Local energies for the three-state quantum Potts model on an open chain of four sites

The bonds ⟨ij⟩ are 1–2, 2–3, 3–4. Each site has one of three colours. A bond with equal colours has energy J, and each change of one site's colour has amplitude −h. Enclose the lowest eigenvalue E₀ for
  (a) J = 6; h = 1
  (b) J = −1; h = 1

Bounds are rounded outwards (lower ones down, upper ones up). Percentages come from the rounded numbers as printed.

(a) No off-diagonal element is positive, so by Perron–Frobenius some ground state is nonnegative and has every symmetry. Up to the site permutation (1 4)(2 3), and renaming the colours, the amplitudes (with their weights) are ψ₁ on AAAA (3), ψ₂ on AAAB (12), ψ₃ on AABA (12), ψ₄ on AABB (6), ψ₅ on AABC (12), ψ₆ on ABAB (6), ψ₇ on ABAC (12), ψ₈ on ABBA (6), ψ₉ on ABBC (6), ψ₁₀ on ABCA (6). The weight w counts the configurations that share an amplitude. H is symmetric for the squared norm Σ wψ², and ⟨H⟩ = Σ wψ(Hψ)/Σ wψ². On the amplitudes, H acts as
  (Hψ)₁ = 18ψ₁ − 4ψ₂ − 4ψ₃
  (Hψ)₂ = −ψ₁ + 11ψ₂ − ψ₄ − ψ₅ − ψ₆ − ψ₇ − ψ₈ − ψ₉
  (Hψ)₃ = −ψ₁ + 5ψ₃ − ψ₄ − ψ₅ − ψ₆ − ψ₇ − ψ₈ − ψ₁₀
  (Hψ)₄ = −2ψ₂ − 2ψ₃ + 12ψ₄ − 4ψ₅
  (Hψ)₅ = −ψ₂ − ψ₃ − 2ψ₄ + 6ψ₅ − 2ψ₇ − ψ₉ − ψ₁₀
  (Hψ)₆ = −2ψ₂ − 2ψ₃ − 4ψ₇
  (Hψ)₇ = −ψ₂ − ψ₃ − 2ψ₅ − 2ψ₆ − ψ₉ − ψ₁₀
  (Hψ)₈ = −2ψ₂ − 2ψ₃ + 6ψ₈ − 2ψ₉ − 2ψ₁₀
  (Hψ)₉ = −2ψ₂ − 2ψ₅ − 2ψ₇ − 2ψ₈ + 6ψ₉
  (Hψ)₁₀ = −2ψ₃ − 2ψ₅ − 2ψ₇ − 2ψ₈
The row sums are 10, 4, −2, 4, −2, −8, −8, −2, −2, −8, so E₀ ≥ −8 (Gershgorin).

For any positive ψ, the lowest level is a weighted average of the entry-by-entry ratios Hψ/ψ, as the overlap of ψ with that nonnegative ground state shows. So the least ratio is a lower bound (Barta), while ⟨H⟩ is an upper bound. ψ = (1, 1, 2, 1, 2, 4, 4, 2, 2, 4) gives Hψ = (6, −5, −8, −2, −7, −22, −21, −6, −6, −20), with ratios 6, −5, −4, −2, −3.5, −5.5, −5.25, −3, −3, −5. The least gives E₀ ≥ −11/2 = −5.5, and ⟨H⟩ = (18 − 60 − 192 − 12 − 168 − 528 − 1008 − 72 − 72 − 480)/(3 + 12 + 48 + 6 + 48 + 96 + 192 + 24 + 24 + 96) = −286/61 ≤ −4.6885.

ψ = (2, 4, 7, 3, 7, 18, 17, 6, 7, 15) gives Hψ = (−8, −16, −33, −14, −31, −90, −83, −30, −26, −74), with ratios of about −4, −4, −4.71, −4.67, −4.43, −5, −4.88, −5, −3.71, −4.93. The least gives E₀ ≥ −5, and ⟨H⟩ = (−48 − 768 − 2772 − 252 − 2604 − 9720 − 16932 − 1080 − 1092 − 6660)/(12 + 192 + 588 + 54 + 588 + 1944 + 3468 + 216 + 294 + 1350) = −6988/1451 ≤ −4.8159.

Hence −5 ≤ E₀ ≤ −4.8159, a gap of 3.8% of the trial energy's depth below the best unsymmetrized configuration (at 0). Numerically (uncertified) E₀ ≈ −4.8248, so the lower bound has 95% of the slack.

(b) Now
  (Hψ)₁ = −3ψ₁ − 4ψ₂ − 4ψ₃
  (Hψ)₂ = −ψ₁ − 3ψ₂ − ψ₄ − ψ₅ − ψ₆ − ψ₇ − ψ₈ − ψ₉
  (Hψ)₃ = −ψ₁ − 2ψ₃ − ψ₄ − ψ₅ − ψ₆ − ψ₇ − ψ₈ − ψ₁₀
  (Hψ)₄ = −2ψ₂ − 2ψ₃ − 2ψ₄ − 4ψ₅
  (Hψ)₅ = −ψ₂ − ψ₃ − 2ψ₄ − ψ₅ − 2ψ₇ − ψ₉ − ψ₁₀
  (Hψ)₆ = −2ψ₂ − 2ψ₃ − 4ψ₇
  (Hψ)₇ = −ψ₂ − ψ₃ − 2ψ₅ − 2ψ₆ − ψ₉ − ψ₁₀
  (Hψ)₈ = −2ψ₂ − 2ψ₃ − ψ₈ − 2ψ₉ − 2ψ₁₀
  (Hψ)₉ = −2ψ₂ − 2ψ₅ − 2ψ₇ − 2ψ₈ − ψ₉
  (Hψ)₁₀ = −2ψ₃ − 2ψ₅ − 2ψ₇ − 2ψ₈
The row sums are −11, −10, −9, −10, −9, −8, −8, −9, −9, −8, so E₀ ≥ −11.

ψ = (6, 5, 4, 5, 4, 4, 4, 4, 4, 4) gives Hψ = (−54, −46, −39, −44, −39, −34, −33, −38, −38, −32), with ratios −9, −9.2, −9.75, −8.8, −9.75, −8.5, −8.25, −9.5, −9.5, −8. The least gives E₀ ≥ −39/4 = −9.75, and ⟨H⟩ = (−972 − 2760 − 1872 − 1320 − 1872 − 816 − 1584 − 912 − 912 − 768)/(108 + 300 + 192 + 150 + 192 + 96 + 192 + 96 + 96 + 96) = −2298/253 ≤ −9.0830.

ψ = (17, 14, 12, 14, 12, 10, 10, 12, 12, 10) gives Hψ = (−155, −129, −109, −128, −108, −92, −92, −108, −108, −92), with ratios of about −9.12, −9.21, −9.08, −9.14, −9, −9.2, −9.2, −9, −9, −9.2. The least gives E₀ ≥ −129/14 ≥ −9.2143, and ⟨H⟩ = (−7905 − 21672 − 15696 − 10752 − 15552 − 5520 − 11040 − 7776 − 7776 − 5520)/(867 + 2352 + 1728 + 1176 + 1728 + 600 + 1200 + 864 + 864 + 600) ≤ −9.1167.

Hence −9.2143 ≤ E₀ ≤ −9.1167, a gap of 1.6% of the trial energy's depth below the best unsymmetrized configuration (at −3). Numerically E₀ ≈ −9.1176, so the lower bound has over 99% of the slack.